Local energies for atoms coupled to cavities on an open chain of four sites

The bonds ⟨ij⟩ are 1–2, 2–3, 3–4. N bosonic excitations hop by −Σ t(bᵢ†bⱼ + bⱼ†bᵢ). On sites 1 and 4 a two-level atom holds at most one, at energy δ, and elsewhere a cavity holds any number, at energy 0. Enclose the lowest eigenvalue E₀ for
  (a) N = 4; t = 1; δ = −2
  (b) N = 4; t = 2 on 2–3 and 1 elsewhere; δ = −4
  (c) N = 4; t = 1; δ = 2

Bounds are rounded outwards (lower ones down, upper ones up). Percentages come from the rounded numbers as printed.

(a) Use the symmetric wavefunction ψ of the N positions, labelled by the sites' occupations. A hop from a site with n bosons then carries a factor n. No off-diagonal element is positive, so by Perron–Frobenius some ground state is nonnegative and has every symmetry. Up to the site permutation (1 4)(2 3), the amplitudes (with their weights) are ψ₁ on 1300 (8), ψ₂ on 1210 (24), ψ₃ on 1201 (24), ψ₄ on 1120 (24), ψ₅ on 1111 (24), ψ₆ on 1030 (8), ψ₇ on 0400 (2), ψ₈ on 0310 (8), ψ₉ on 0220 (6). The weight w counts the configurations that share an amplitude, times N!/Π nᵢ!. H is symmetric for the squared norm Σ wψ², and ⟨H⟩ = Σ wψ(Hψ)/Σ wψ². On the amplitudes, H acts as
  (Hψ)₁ = −2ψ₁ − 3ψ₂ − ψ₇
  (Hψ)₂ = −ψ₁ − 2ψ₂ − ψ₃ − 2ψ₄ − ψ₈
  (Hψ)₃ = −ψ₂ − 4ψ₃ − 2ψ₅ − ψ₆
  (Hψ)₄ = −2ψ₂ − 2ψ₄ − 2ψ₅ − ψ₆ − ψ₉
  (Hψ)₅ = −2ψ₃ − 2ψ₄ − 4ψ₅
  (Hψ)₆ = −3ψ₃ − 3ψ₄ − 2ψ₆ − ψ₈
  (Hψ)₇ = −4ψ₁ − 4ψ₈
  (Hψ)₈ = −3ψ₂ − ψ₆ − ψ₇ − 3ψ₉
  (Hψ)₉ = −4ψ₄ − 4ψ₈
The row sums are −6, −7, −8, −8, −8, −9, −8, −8, −8, so E₀ ≥ −9 (Gershgorin).

For any positive ψ, the lowest level is a weighted average of the entry-by-entry ratios Hψ/ψ, as the overlap of ψ with that nonnegative ground state shows. So the least ratio is a lower bound (Barta), while ⟨H⟩ is an upper bound. ψ = (2, 3, 4, 4, 4, 5, 3, 4, 4) gives Hψ = (−16, −24, −32, −31, −32, −38, −24, −29, −32), with ratios −8, −8, −8, −7.75, −8, −7.6, −8, −7.25, −8. The least gives E₀ ≥ −8, and ⟨H⟩ = (−256 − 1728 − 3072 − 2976 − 3072 − 1520 − 144 − 928 − 768)/(32 + 216 + 384 + 384 + 384 + 200 + 18 + 128 + 96) = −7232/921 ≤ −7.8523.

ψ = (7, 10, 14, 13, 14, 16, 10, 12, 13) gives Hψ = (−54, −79, −110, −103, −110, −125, −76, −95, −100), with ratios of about −7.71, −7.9, −7.86, −7.92, −7.86, −7.81, −7.6, −7.92, −7.69. The least gives E₀ ≥ −103/13 ≥ −7.9231, and ⟨H⟩ = (−3024 − 18960 − 36960 − 32136 − 36960 − 16000 − 1520 − 9120 − 7800)/(392 + 2400 + 4704 + 4056 + 4704 + 2048 + 200 + 1152 + 1014) = −5416/689 ≤ −7.8606.

Hence −7.9231 ≤ E₀ ≤ −7.8606, a gap of 1.6% of the trial energy's depth below the best unsymmetrized configuration (at −4). Numerically (uncertified) E₀ ≈ −7.8612, so the lower bound has over 99% of the slack.

(b) Now
  (Hψ)₁ = −4ψ₁ − 6ψ₂ − ψ₇
  (Hψ)₂ = −2ψ₁ − 4ψ₂ − ψ₃ − 4ψ₄ − ψ₈
  (Hψ)₃ = −ψ₂ − 8ψ₃ − 4ψ₅ − ψ₆
  (Hψ)₄ = −4ψ₂ − 4ψ₄ − 2ψ₅ − 2ψ₆ − ψ₉
  (Hψ)₅ = −4ψ₃ − 2ψ₄ − 8ψ₅
  (Hψ)₆ = −3ψ₃ − 6ψ₄ − 4ψ₆ − ψ₈
  (Hψ)₇ = −4ψ₁ − 8ψ₈
  (Hψ)₈ = −3ψ₂ − ψ₆ − 2ψ₇ − 6ψ₉
  (Hψ)₉ = −4ψ₄ − 8ψ₈
The row sums are −11, −12, −14, −13, −14, −14, −12, −12, −12, so E₀ ≥ −14.

ψ = (3, 4, 6, 5, 6, 6, 4, 4, 4) gives Hψ = (−40, −52, −82, −64, −82, −76, −44, −50, −52), with ratios of about −13.33, −13, −13.67, −12.8, −13.67, −12.67, −11, −12.5, −13. The least gives E₀ ≥ −41/3 ≥ −13.6667, and ⟨H⟩ = (−960 − 4992 − 11808 − 7680 − 11808 − 3648 − 352 − 1600 − 1248)/(72 + 384 + 864 + 600 + 864 + 288 + 32 + 128 + 96) = −53/4 = −13.25.

ψ = (8, 11, 20, 14, 20, 17, 9, 10, 11) gives Hψ = (−107, −146, −268, −185, −268, −222, −112, −134, −136), with ratios of about −13.375, −13.27, −13.4, −13.21, −13.4, −13.06, −12.44, −13.4, −12.36. The least gives E₀ ≥ −67/5 = −13.4, and ⟨H⟩ = (−6848 − 38544 − 128640 − 62160 − 128640 − 30192 − 2016 − 10720 − 8976)/(512 + 2904 + 9600 + 4704 + 9600 + 2312 + 162 + 800 + 726) = −5788/435 ≤ −13.3057.

Hence −13.4 ≤ E₀ ≤ −13.3057, a gap of 1.8% of the trial energy's depth below the best unsymmetrized configuration (at −8). Numerically E₀ ≈ −13.3120, so the lower bound has 93% of the slack.

(c) Now
  (Hψ)₁ = 2ψ₁ − 3ψ₂ − ψ₇
  (Hψ)₂ = −ψ₁ + 2ψ₂ − ψ₃ − 2ψ₄ − ψ₈
  (Hψ)₃ = −ψ₂ + 4ψ₃ − 2ψ₅ − ψ₆
  (Hψ)₄ = −2ψ₂ + 2ψ₄ − 2ψ₅ − ψ₆ − ψ₉
  (Hψ)₅ = −2ψ₃ − 2ψ₄ + 4ψ₅
  (Hψ)₆ = −3ψ₃ − 3ψ₄ + 2ψ₆ − ψ₈
  (Hψ)₇ = −4ψ₁ − 4ψ₈
  (Hψ)₈ = −3ψ₂ − ψ₆ − ψ₇ − 3ψ₉
  (Hψ)₉ = −4ψ₄ − 4ψ₈
The row sums are −2, −3, 0, −4, 0, −5, −8, −8, −8, so E₀ ≥ −8.

ψ = (2, 2, 1, 2, 1, 2, 6, 6, 6) gives Hψ = (−8, −9, −2, −10, −2, −11, −32, −32, −32), with ratios of about −4, −4.5, −2, −5, −2, −5.5, −5.33, −5.33, −5.33. The least gives E₀ ≥ −11/2 = −5.5, and ⟨H⟩ = (−128 − 432 − 48 − 480 − 48 − 176 − 384 − 1536 − 1152)/(32 + 96 + 24 + 96 + 24 + 32 + 72 + 288 + 216) = −274/55 ≤ −4.9818.

ψ = (6, 6, 2, 6, 2, 7, 20, 20, 20) gives Hψ = (−26, −28, −9, −31, −8, −30, −104, −105, −104), with ratios of about −4.33, −4.67, −4.5, −5.17, −4, −4.29, −5.2, −5.25, −5.2. The least gives E₀ ≥ −21/4 = −5.25, and ⟨H⟩ = (−1248 − 4032 − 432 − 4464 − 384 − 1680 − 4160 − 16800 − 12480)/(288 + 864 + 96 + 864 + 96 + 392 + 800 + 3200 + 2400) = −1142/225 ≤ −5.0755.

Hence −5.25 ≤ E₀ ≤ −5.0755, a gap of 3.4% of the trial energy's depth below the best unsymmetrized configuration (at 0). Numerically E₀ ≈ −5.0931, so the lower bound has 90% of the slack.